Is NCCNO linear or bent?

Let ρ be the departure of the C–C–N angle of NCCNO from 180°, in radians, and model the bend as motion in a whole plane with radius ρ. In cm⁻¹,

H = −1.61∇² + V, V = 23ρ² + 3825ρ⁴.

V was fitted to MP2/def2-TZVPP energies along a relaxed scan to ρ = 0.8 (rms error 2 cm⁻¹), and K = 1.61 comes from the mass-weighted length of that path's inner part; the rounded numbers define H. Its levels E(n, ℓ) have n radial nodes and angular momentum ℓ. Bound γ = 1 − 4[E(0,1) − E(0,0)]/[E(1,0) − E(0,0)], which is −1 for a harmonic linear molecule and +1 for a rigidly bent one. All claims are about this model, not about experiment.

Bounds, including derived ones, are rounded outwards (lower ones down, upper ones up). Slacks come from the printed numbers.

V is lowest at 180°, with harmonic quantum 2√(1.61·23) = 12.17. Put t = ρ². The uncertainty relation in sector ℓ is ⟨−∇²⟩⟨t⟩ ≥ (ℓ + 1)², so a line under V(t) gives a bound. V exceeds its tangent at t = b by 3825(t − b)². For ℓ = 0, b = 0.06 gives −13.77 + 2√(1.61·482), so E(0,0) ≥ 41.9. For ℓ = 1, b = 0.09 gives −30.98 + 4√(1.61·711.5), so E(0,1) ≥ 104. For ℓ = 2, b = 0.12 gives −55.08 + 6√(1.61·941), so E(0,2) ≥ 178.

From above, the radial function ρ^p exp(−kt) has ⟨tʲ⟩ = (p + 1)…(p + j)/(2k)ʲ and kinetic energy 2Kk(1 + ℓ²/p), or 2Kk at ℓ = 0. For ℓ = 0, p = 0 and k = 10.7 give kinetic energy 34.454 and ⟨V⟩ = 1.075 + 16.705, so E(0,0) ≤ 52.24. For ℓ = 1, p = 1 and k = 12.2 give kinetic energy 78.57 and ⟨V⟩ = 1.89 + 38.55, so E(0,1) ≤ 119.1. For ℓ = 2, p = 2 and k = 13.4 give kinetic energy 129.44 and ⟨V⟩ = 2.57 + 63.91, so E(0,2) ≤ 196.0.

Barta's bound, the least local energy Hψ/ψ of a nodeless radial function, can follow the shape of V. The function exp(−36.1t)(1 + 1.04t)^27 has local energy

(51.6488 + 92.3433t + 246.09t² − 1096.64t³ + 4137.12t⁴)/(1 + 1.04t)²,

which dips to 51.291 at t = 0.058. The table gives its minimum, checked by Sturm's theorem, and each bound's slack, which is its distance to the opposite bound in the last row of the final table, relative to the zero-point energy 51.49.

ℓ | Barta's function | bound | slack | slack of the tangent | slack from above
0 | exp(−36.1t)(1 + 1.04t)^27 | 51.29 | 0.39% | 19% | 1.5%
1 | ρ exp(−42.0277t)(1 + 0.802t)^41 | 117.730 | 0.17% | 27% | 2.5%
2 | ρ² exp(−45.998t)(1 + 0.665t)^54 | 194.369 | 0.11% | 32% | 3.1%

E(1,0) has a node, so Barta's bound does not reach it. Write V = −523.6425 + 2853.5ρ² + 3825(ρ² − 0.37)², and replace the square of R = ρ² − 0.37 by RPR ≤ R², where P projects on N states of the oscillator in front, as Bazley and Fox do. That lowers every level and leaves a finite matrix. With Ritz values from above, in N + 1 states:

N | E(0,0) | E(0,1) | E(0,2) | E(1,0) | γ | time
1 | [−120, 54] | [10, 121] | [135, 198] | [75, 255] | [−45, 1] | 40 ms
2 | [51.06, 51.55] | [117.62, 117.86] | [193.76, 194.44] | [138, 212] | [−2.1, −0.6] | 100 ms
3 | [51.408, 51.492] | [117.63, 117.83] | [194.17, 194.44] | [206.24, 207.16] | [−0.717, −0.698] | 20 ms
4 | [51.4844, 51.4904] | [117.8119, 117.8175] | [194.4219, 194.4243] | [206.72, 207.15] | [−0.7093, −0.7042] | 20 ms
5 | [51.490037, 51.490084] | [117.81678, 117.81715] | [194.42319, 194.42414] | [207.1252, 207.1299] | [−0.704683, −0.704619] | 20 ms
6 | [51.490058, 51.490083] | [117.81709, 117.81714] | [194.42406, 194.42408] | [207.1279, 207.1296] | [−0.704653, −0.704631] | 20 ms
7 | [51.490081, 51.490082] | [117.81712, 117.81713] | [194.42407, 194.42408] | [207.12944, 207.12948] | [−0.704635, −0.704633] | 20 ms

So in this model NCCNO is quasi-linear, on the linear side. E(1,0) − E(0,2), which is zero for an oscillator, lies in [12.705, 12.706]; first order in 3825ρ⁴ gives 2·3825·1.61/23 = 536.

Gaps and ratios use the printed bounds unless stated. Intermediate decimals and uncertified values are each rounded from full precision. The verdict uses the row N = 7.